Extinction rate of a population with infection, one-way infection and triplet annihilation

Each site of an infinite chain is empty (0) or holds a particle (1). Strings of adjacent sites change as follows:
1 → 0 at rate 1
10 → 11 and 01 → 11 at rate 0.5 each
10 → 11 at rate 0.5
111 → 000 at rate 0.75
Bound the gap α above the empty state: the supremum of the rates at which the mean particle number decays exponentially from every finite start.

Bounds are rounded outwards (lower ones down, upper ones up). The percentage width comes from the printed bounds.

Let [w] count the occurrences of a pattern w, with * for any site, and let a prime denote the expected rate of change. Empty sites can be eliminated, as in [10] = [1] − [11]. Then
[1]′ = 0.5[1] − 1.5[11] − 2.25[111]
[11]′ = 1.5[1] − 3.5[11] + 1.5[1*1] − 3[111] − 1.5[1111]
[1*1]′ = 1.5[11] − 2[1*1] − 2.25[111] + 1.5[1**1] − 0.5[1*11] − [11*1] − 1.5[1111] − 0.75[1*111] − 0.75[111*1]
[111]′ = 1.5[11] + 1.5[1*1] − 6.75[111] + [1*11] + 0.5[11*1] − 3[1111] − 1.5[11111]

Lower bounds. These equations need not close. It is enough to find a combination F, at least a multiple of the particle number, with F′ ≤ −γF in every finite configuration; then α ≥ γ.
- F = [1] has F′ = 0.5[1] − 1.5[11] − 2.25[111]. On the configurations 1, 11, 101, 111, 1001, 1011, 1101, 1111, −F′/F is −0.50, 0.25, −0.50, 1.25, −0.50, 0, 0, 1.75. In general −F′ + 0.5F = 1.5[11] + 2.25[111] ≥ 0, which does not show decay.
- F = 15[1] − 7[11] = 8[1] + 7[01] has F′ = −3[1] + 2[11] − 10.5[1*1] − 12.75[111] + 10.5[1111]. On the configurations 1, 11, 101, 111, 1001, 1011, 1101, 1111, −F′/F is 0.20, 0.17, 0.55, 0.91, 0.20, 0.46, 0.46, 1.08. In general −F′ − 0.17F = 0.045[1] + 0.405[010] + 10.5[101] + 12.345[111] + 10.5[0111] ≥ 0, so α ≥ 0.17.
- F = 50[1] − 26[11] − 15[1*1] + 9[111] = 18[1] + 17[01] + 15[001] + 6[011] has F′ = −14[1] + 7[11] + 4.5[1*1] − 61.5[111] − 22.5[1**1] + 16.5[1*11] + 19.5[11*1] + 34.5[1111] + 11.25[1*111] + 11.25[111*1] − 13.5[11111]. On the configurations 1, 11, 101, 111, 1001, 1011, 1101, 1111, −F′/F is 0.28, 0.28, 0.28, 0.92, 0.51, 0.33, 0.31, 0.92. In general −F′ − 0.27F = 0.05[1] + 0.92[11] + 1.17[111] + 0.45[0010] + 37.5[0111] + 22.5[1001] + 5.55[1011] + 11.25[00111] + 3[01101] + 9[01111] + 8.25[11100] ≥ 0, so α ≥ 0.27.

Upper bounds. Ending the process once its particles span more than 3 sites only speeds the decay. The shapes 1, 11, 101, 111 then have the generator G = [[−2.5,1.5,0,0], [2,−3.5,0,1.5], [2,0,−5,1.5], [0,2,1,−5.25]]. The vector f = (59, 66, 42, 39) has −Gf = (48.5, 54.5, 33.5, 30.75) ≤ 0.826f, so α ≤ 0.826. Widths 2, 4, 6, 9, 12 with f optimized give 1.20, 0.636, 0.515, 0.4741, 0.4663 (the last in 4 s).

An F with F′ ≥ −γF likewise gives α ≤ γ. Linear programs over the patterns up to each length, verified in integers, give:
length | α ≥ | α ≤ | seconds
1 | fails (≈ −0.50) | 3.25 | 0.2
2 | 0.177 | 1.26 | 0.2
3 | 0.286 | 0.952 | 0.2
4 | 0.435 | 0.652 | 0.2
5 | 0.455 | 0.549 | 0.3
6 | 0.4618 | 0.506 | 0.7
8 | 0.4642 | 0.476 | 9.8

So 0.4642 ≤ α ≤ 0.4663, a width of 0.45% of the upper bound. Of the lengths tried, 2 is the first to prove exponential extinction.